Weighted cluster bounds for the t–J model on the edge-centred cubic lattice at n = 1/2

Spin-½ electrons move on an infinite three-dimensional lattice with sites A, B, C and D in each cell, and the operators c are projected so that no site is doubly occupied. Each cell's bonds, with the far end's cell offset in brackets, are A–B, A–C, A–D, B–A(1,0,0), C–A(0,1,0), D–A(0,0,1). Coordination numbers are 6 for A, and 2 for B, C and D.

  H = Σ_bonds [−t T_ij + J(S_i·S_j − (1/4) n_i n_j)],

with T_ij = Σ_σ (c†_iσ c_jσ + h.c.), n_i = n_i↑ + n_i↓ and S_i the spin at i. Here t = 1 and J = 0.4. There are n = 1/2 electrons per site, or 2 per cell, and e is the ground-state energy per site. How well do clusters of 2 to 10 sites bound e from below?

Bounds are rounded outwards (lower ones down, upper ones up). Unless stated otherwise, gaps and percentages come from the printed numbers.

Single bonds. First write H as a sum of two-site operators h.
  6 per cell (1 = A, 2 = B): h = −T_12 + 0.4 S_1·S_2 − 0.1 n_1 n_2. With N = 0 to 2 electrons the lowest levels are 0, −1 and −0.4.
The minima add, so e ≥ 6 × (−1)/4 = −1.5000.

Upper bounds come from trial states. Uncorrelated sites, filled at random, have energy −0.0375. A Fermi sea with one fixed spin direction on each site (a net spin of 0.25 per site) gives e ≤ −0.5965. Separate rods holding 5/6 of the bonds, in matrix-product states of bond dimension 120, give e ≤ −0.6776. A gap is the distance from a lower bound to −0.6776, relative to the energy −0.0375 + 0.6776 = 0.6401 gained over the uncorrelated sites.

Anderson's clusters. Averaging a ground state over the lattice's symmetries keeps its energy and gives equivalent terms equal means. The equivalent sites are B ~ C ~ D. So if a cluster operator h has the same total coefficient, for each type of term, as one cell of H − μ Σ n_i, then 4e − 2μ = ⟨h⟩, which is at least the lowest level λ of h over all sectors of particle number and Sᶻ. Each bound has its own best μ, and a cluster's means refer to a mixture of the lowest states of h with the right density. The table gives the lower bound on e when each total is shared equally, and when the shares are optimized. Sites are named by position, so B100 is site B of cell (1,0,0).
row | sites | shape | bonds | largest sector | equal weights | optimized | gap | seconds
(a) | A000 B000 C000 | path | 2 | 6 | −1.1433 | −1.1433 | 73% | <0.1
(b) | A000 B000 A100 | path | 2 | 6 | −1.1614 | −1.1614 | 76% | <0.1
(c) | A000 B000 C000 D000 | star | 3 | 12 | −1.1050 | −1.1050 | 67% | <0.1
(d) | A000 B000 C000 A010 | path | 3 | 12 | −1.1843 | −1.1384 | 72% | <0.1
(e) | B010 C100 A110 B110 C110 | star | 4 | 30 | −0.9663 | −0.9663 | 45% | <0.1
(f) | A000 B000 C000 A010 A100 | path | 4 | 30 | −1.1027 | −1.0763 | 62% | 0.1
(g) | B011 C101 D110 A111 B111 C111 | star | 5 | 90 | −0.8719 | −0.8719 | 30% | <0.1
(h) | A000 B000 C000 D000 A001 A010 | tree | 5 | 90 | −1.0940 | −1.0056 | 51% | 0.2
(i) | B011 C101 D110 A111 B111 C111 D111 | star | 6 | 210 | −0.8016 | −0.8016 | 19% | 0.2
(j) | A000 B000 C000 A010 B010 A100 C100 A110 | 8-ring | 8 | 560 | −1.0266 | −1.0266 | 55% | 0.2
(k) | A011 B011 C101 D110 A111 B111 C111 D111 | tree | 7 | 560 | −0.8779 | −0.8006 | 19% | 1
(l) | A000 B000 C000 D000 A001 B001 A100 D100 A101 | 8-ring, one dangling site | 9 | 1680 | −1.0040 | −0.9815 | 47% | 1
(m) | A011 B011 C101 D110 A111 B111 C111 D111 A211 | tree | 8 | 1680 | −0.9336 | −0.8002 | 19% | 2
(n) | A001 B001 C001 D010 A011 B011 D011 A101 C101 A111 | 8-ring, two dangling sites | 10 | 4200 | −0.9919 | −0.9310 | 40% | 6
(o) | A011 B011 A101 C101 A110 D110 A111 B111 C111 D111 | tree | 9 | 4200 | −0.9748 | −0.7995 | 19% | 7
With equal weights (d), (h), (j), (k), (l), (m), (n) and (o) each lose to some smaller cluster. Optimized, (k) with 8 sites beats every equal-weight row. At equal size, optimized (k) beats (j), (m) beats (l) and (o) beats (n) despite having fewer bonds.

Number the sites as listed, from 1. Row (d) has bonds 12 13 34. Its optimized weights, at μ = 0, round to
  h = −1.46 T_12 − 2.67 T_13 − 1.87 T_34 + 0.97 S_1·S_2 + 0.58 S_1·S_3 + 0.85 S_3·S_4 − 0.43 n_1 n_2 + 0.1 n_1 n_3 − 0.27 n_3 n_4 + 0.15 n_1 − 0.15 n_4 − 0.02 n_2 + 0.02 n_3.
With 0, 1, 2, … electrons the lowest levels are about 0.00, −3.44, −4.553, −4.42, −2.01. The proved minimum gives e ≥ −4.5533/4 ≥ −1.1384.

Row (f) has bonds 12 13 25 34. Its optimized weights, at μ = −0.37, round to
  h = −4.04(T_12 + T_13)/2 − 1.96(T_25 + T_34)/2 + 1.21(S_1·S_2 + S_1·S_3)/2 + 1.19(S_2·S_5 + S_3·S_4)/2 − 0.47(n_1 n_2 + n_1 n_3)/2 − 0.13(n_2 n_5 + n_3 n_4)/2 + 0.01 n_1 + 0.36(n_4 + n_5)/2 + 1.11(n_2 + n_3)/2.
The levels are about 0.00, −2.74, −3.566, −3.564, −2.78, −0.27. The proved minimum gives e ≥ [−3.5661 − 0.37 × 2]/4 ≥ −1.0766. A separate certificate, not shown, has less rounded coefficients, and its own minimum over all particle numbers gives −1.0763.

Row (h) has bonds 12 13 14 36 45. Its optimized weights, at μ = −0.24, round to
  h = −1.31 T_12 − 3.6(T_13 + T_14)/2 − 1.09(T_36 + T_45)/2 − 0.48 S_1·S_2 + 1.26(S_1·S_3 + S_1·S_4)/2 + 1.62(S_3·S_6 + S_4·S_5)/2 + 0.02 n_1 n_2 − 0.14(n_1 n_3 + n_1 n_4)/2 − 0.48(n_3 n_6 + n_4 n_5)/2 − 0.29 n_1 + 0.53(n_5 + n_6)/2 − 0.3 n_2 + 1.02(n_3 + n_4)/2.
The levels are about 0.00, −2.90, −3.506, −3.543, −3.543, −3.40, −1.17. The proved minimum gives e ≥ [−3.5434 − 0.24 × 2]/4 ≥ −1.0059. A separate certificate with less rounded coefficients gives −1.0056.

Row (m) has bonds 12 25 35 45 56 57 58 69. In its certificate, at μ = 0.21, h is the sum over rows of the coefficient times the average of the operators.
operators | equal share | mean at equal shares (uncertified) | optimized coefficient, rounded
T_ij, total −6:
  T_12, T_69 | 1/4 | 0.93 | −0.08
  T_25, T_56 | 1/4 | 0.32 | −2.01
  T_35, T_45, T_57, T_58 | 1/2 | 0.54 | −3.91
S_i·S_j, total 2.4:
  S_1·S_2, S_6·S_9 | 1/4 | −0.01 | 0.05
  S_2·S_5, S_5·S_6 | 1/4 | −0.02 | 0.88
  S_3·S_5, S_4·S_5, S_5·S_7, S_5·S_8 | 1/2 | −0.09 | 1.47
n_i n_j, total −0.6:
  n_1 n_2, n_6 n_9 | 1/4 | 0.05 | −0.17
  n_2 n_5, n_5 n_6 | 1/4 | 0.27 | −0.17
  n_3 n_5, n_4 n_5, n_5 n_7, n_5 n_8 | 1/2 | 0.21 | −0.26
n_i on A, total −0.21:
  n_1, n_9 | 2/3 | 0.51 | 0.09
  n_5 | 1/3 | 0.55 | −0.3
n_i on B, C and D, total −0.63:
  n_2, n_6 | 1/3 | 0.52 | −0.11
  n_3, n_4, n_7, n_8 | 2/3 | 0.48 | −0.52
The levels are about 0.00, −2.62, −3.624, −3.620, −3.629, −3.624, −3.618, −3.599, −3.580, −2.24. The proved minimum gives e ≥ [−3.6290 + 0.21 × 2]/4 ≥ −0.8023. A separate certificate with less rounded coefficients gives −0.8002. Equal weights let ⟨T_12⟩ exceed ⟨T_25⟩ by 0.61, and the optimum brings both to about 0.48.

Reweighting (m) gains 0.1334, or 52% of its gap at equal weights. By the unrounded bounds of separate runs, reweighting only T_ij gives 73% of that gain, only n_i n_j gives 27%, only S_i·S_j gives 14% and only n_i gives 1%. Reweighting all but T_ij gives 81%, all but n_i n_j gives over 99%, all but S_i·S_j gives 97% and all but n_i gives 98%.

The gap 0.1226 of (m) splits among the terms of H by the difference of their uncertified means:
term | coefficient per site | mean in the bound | in the best trial state | part of the gap
T_ij | −1.5 | 0.483 | 0.400 | 0.125
S_i·S_j | 0.6 | −0.0685 | −0.0684 | 0.00006
n_i n_j | −0.15 | 0.227 | 0.239 | −0.002

Result: −0.7995 ≤ e ≤ −0.6776, a gap of 19%. The lower bound comes from row (o), by a separate certificate that is not shown. The best mean-field energy found, −0.5965, is too high by 0.0811 to 0.2030.